A quantum Hall bilayer at total filling 2/5 of graphene's N = 1 Landau level, with bare Coulomb repulsion

Spin-polarized electrons, half in each of two infinite planes, are confined to graphene's N = 1 Landau level, at total filling ν = 2/5, with no tunnelling. Lengths are in magnetic lengths ℓ, and energies in e²/ℓ. The pair potential is v(r) = 1/r, with transform v̂(k) = 2π/k. The level's form factor is F = 1 − (1/4)x, with x = k². Between the layers it is v_o = v(√(r² + d²)), for separations d = 0.2, 0.6 and 3. We bound ε, the least interaction energy per particle less the uniform mean field, in this projected model.

Bounds are rounded outwards: lower ones and their terms down, and upper ones (the trial states' energies) up. Gaps and percentages come from the printed numbers.

A particle has on average aₘ ≥ 0 partners of relative angular momentum m in its own layer, and bₘ ≥ 0 in the other. The guiding centres Rⱼ have three nonnegative structure factors s = ⟨|Σⱼσⱼ exp(ik·Rⱼ)|²⟩/N, averaged over angles. In s₊, σ = 1 and the mean density's peak is removed; in s₋, σ = ±1 by layer; and in sₓ, σ flips the layer. With [f] = ∫s f exp(−x/2) dx, x = k² and Laguerre's Lₘ(x),

aₘ = 2/5 − 2(−1)ᵐ + ([Lₘ]₊ + [Lₘ]₋)/2, bₘ = 2/5 + ([Lₘ]₊ − [Lₘ]₋)/2, [Lₘ]ₓ = (−1)ᵐ(2 − bₘ).

The last relation holds because swapping a pair's labels is, by the statistics, swapping its positions. Likewise aₘ = 0 for even m. With U_± = F²(v̂ ± v̂_o)/(8π), ε = ε₀ + ([U₊]₊ + [U₋]₋)/2, where ε₀ = −½∫(U₊ + U₋) exp(−x/2) dx = −0.43083, rounded down. Since s ≥ 0, any W ≤ U has [W] ≤ [U], and any Y ≥ 0 has [Y] ≥ 0. A certificate is a W whose moment the constraints bound from below. Interval arithmetic proves each inequality for all x > 0.

d = 0.2.
W₊ = 0.14685L₀ + 0.0608L₁ + 0.025L₂ + 0.00255L₃ = 0.2352 − 0.11845x + 0.03265x²/2 − 0.00255x³/6 ≤ U₊
W₋ = 0.02865L₀ + 0.012L₁ + 0.0058L₂ + 0.00045L₃ = 0.0469 − 0.02495x + 0.00715x²/2 − 0.00045x³/6 ≤ U₋

x | 0.5 | 1.2 | 2 | 3.1 | 4 | 6.8 | 12.9
U₊ | 0.5057 | 0.2017 | 0.0775 | 0.0122 | 0 | 0.0749 | 0.5126
W₊ | 0.1800 | 0.1158 | 0.0602 | 0.0122 | −0.0046 | 0.0510 | 0.5115
U₋ | 0.0357 | 0.0220 | 0.0109 | 0.0021 | 0 | 0.0191 | 0.1766
W₋ | 0.0353 | 0.0220 | 0.0107 | 0.0017 | −0.0005 | 0.0190 | 0.1590

So [W₊]₊ + [W₋]₋ = 0.261 − 0.4704ν + 0.1182b₀ + 0.0728a₁ + 0.0488b₁ + 0.0192b₂ + 0.003a₃ + 0.0021b₃, and ε ≥ −0.4309 + 0.0364 = −0.3945.

d = 0.6.
W₊ = 0.1212L₀ + 0.0506L₁ + 0.02085L₂ + 0.0025L₃ = 0.19515 − 0.0998x + 0.02835x²/2 − 0.0025x³/6 ≤ U₊
W₋ = 0.0724L₀ + 0.0325L₁ + 0.01505L₂ + 0.0025L₃ = 0.12245 − 0.0701x + 0.02255x²/2 − 0.0025x³/6 ≤ U₋
Y = 0.0001L₀ ≥ 0

x | 0.5 | 1.2 | 2 | 3.1 | 4 | 7.2 | 11.6 | 15
U₊ | 0.4478 | 0.1698 | 0.0631 | 0.0097 | 0 | 0.0715 | 0.2993 | 0.5359
W₊ | 0.1487 | 0.0951 | 0.0489 | 0.0096 | −0.0039 | 0.0559 | 0.2945 | 0.4813
U₋ | 0.0936 | 0.0539 | 0.0253 | 0.0047 | 0 | 0.0477 | 0.2306 | 0.4404
W₋ | 0.0902 | 0.0538 | 0.0240 | 0.0011 | −0.0042 | 0.0467 | 0.1761 | 0.2016
Y | 0.0001 | 0.0001 | 0.0001 | 0.0001 | 0.0001 | 0.0001 | 0.0001 | 0.0001

So [W₊]₊ + [W₋]₋ − [Y]ₓ = 0.2826 − 0.3903ν + 0.0489b₀ + 0.0831a₁ + 0.0181b₁ + 0.0058b₂ + 0.005a₃, and ε ≥ −0.4309 + 0.0632 = −0.3677.

d = 3.
W₊ = 0.1415L₀ + 0.067L₁ + 0.029L₂ + 0.007L₃ = 0.2445 − 0.146x + 0.05x²/2 − 0.007x³/6 ≤ U₊
W₋ = 0.1405L₀ + 0.067L₁ + 0.029L₂ + 0.007L₃ = 0.2435 − 0.146x + 0.05x²/2 − 0.007x³/6 ≤ U₋
Y = 0.001L₀ ≥ 0

x | 0.5 | 1 | 1.7 | 1.9 | 3.7 | 7.6 | 10 | 15
U₊ | 0.3031 | 0.1476 | 0.0647 | 0.0508 | 0.0007 | 0.0735 | 0.1779 | 0.4882
W₊ | 0.1776 | 0.1223 | 0.0628 | 0.0493 | −0.0125 | 0.0668 | 0.1178 | −0.2580
U₋ | 0.2382 | 0.1336 | 0.0621 | 0.0492 | 0.0007 | 0.0734 | 0.1779 | 0.4882
W₋ | 0.1766 | 0.1213 | 0.0618 | 0.0483 | −0.0135 | 0.0658 | 0.1168 | −0.2590
Y | 0.0010 | 0.0010 | 0.0010 | 0.0010 | 0.0010 | 0.0010 | 0.0010 | 0.0010

So [W₊]₊ + [W₋]₋ − [Y]ₓ = 0.382 − 0.489ν + 0.002b₀ + 0.134a₁ + 0.014a₃, and ε ≥ −0.43083 + 0.09320 = −0.33763.

Upper bounds come from Hartree–Fock states. In a coherent one every electron is in the layers' even superposition, and in a staggered one each layer has its own shifted copy of the pattern.

State | d = 0.2 | d = 0.6 | d = 3
coherent uniform occupation | −0.163 | −0.149 | −0.1145
coherent stripes | −0.317 (period 4.2) | −0.295 (period 4.3) | −0.2296 (period 4.3)
coherent triangular Wigner crystal | −0.339 | −0.315 | −0.2445
coherent triangular crystal of 2-particle bubbles | −0.315 | −0.295 | −0.2310
coherent triangular crystal of 3-particle bubbles | −0.282 | −0.266 | −0.2119
staggered stripes | −0.313 (period 8.2) | −0.287 (period 7.4) | −0.2632 (period 5.1)
staggered triangular Wigner crystal | −0.324 | −0.317 | −0.3063
staggered square Wigner crystal | −0.338 | −0.325 | −0.3042
staggered square crystal of 2-particle bubbles | −0.305 | −0.280 | −0.2198

Optimized lower bounds follow, first from the pair constraints up to a given m, and last with one group of them left out.

Constraints | d = 0.2 | d = 0.6 | d = 3 | Time
s ≥ 0 alone | −0.431 | −0.431 | −0.4309 | –
m ≤ 1 | −0.417 | −0.404 | −0.3954 | 0.09 s
m ≤ 3 | −0.395 | −0.368 | −0.3344 | 0.1 s
m ≤ 5 | −0.395 | −0.368 | −0.3260 | 0.2 s
m ≤ 7 | −0.394 | −0.367 | −0.3249 | 0.2 s
m ≤ 11 | −0.394 | −0.367 | −0.3248 | 0.3 s
m ≤ 15 | −0.393 | −0.366 | −0.3247 | 0.5 s
m ≤ 19 | −0.393 | −0.366 | −0.3246 | 0.7 s
m ≤ 19 without the statistics' zeros | −0.394 | −0.366 | −0.3247 | –
m ≤ 18 without aₘ ≥ 0 | −0.428 | −0.425 | −0.4238 | –
m ≤ 19 without bₘ ≥ 0 | −0.406 | −0.372 | −0.3255 | –
m ≤ 19 without sₓ ≥ 0 | −0.393 | −0.366 | −0.3246 | –

With gaps relative to the best trial energy:
At d = 0.2, −0.393 ≤ ε ≤ −0.339 (16%).
At d = 0.6, −0.366 ≤ ε ≤ −0.325 (13%).
At d = 3, −0.3246 ≤ ε ≤ −0.3063 (6.0%).

The first amplitudes at the relaxations' optima are uncertified, and 0 means under 0.0005.

m | 0 | 1 | 2 | 3 | 4 | 5 | 6 | 7
pseudopotential Vₘ in a layer | 0.706 | 0.492 | 0.376 | 0.293 | 0.252 | 0.225 | 0.205 | 0.189
d = 0.2, Vₘ across | 0.648 | 0.467 | 0.363 | 0.292 | 0.251 | 0.224 | 0.205 | 0.189
d = 0.2, aₘ | 0 | 0 | 0 | 0.04 | 0 | 1.88 | 0 | 0
d = 0.2, bₘ | 0 | 0 | 0 | 0.80 | 3.45 | 0 | 0 | 0
d = 0.6, Vₘ across | 0.552 | 0.421 | 0.340 | 0.284 | 0.247 | 0.222 | 0.203 | 0.188
d = 0.6, aₘ | 0 | 0 | 0 | 0 | 0 | 1.91 | 0 | 0
d = 0.6, bₘ | 0 | 0 | 0 | 0.86 | 3.40 | 0 | 0 | 0
d = 3, Vₘ across | 0.269 | 0.243 | 0.222 | 0.205 | 0.191 | 0.180 | 0.170 | 0.161
d = 3, aₘ | 0 | 0 | 0 | 0 | 0 | 0 | 0 | 1.08
d = 3, bₘ | 0 | 0 | 0.35 | 2.96 | 0 | 0 | 0 | 0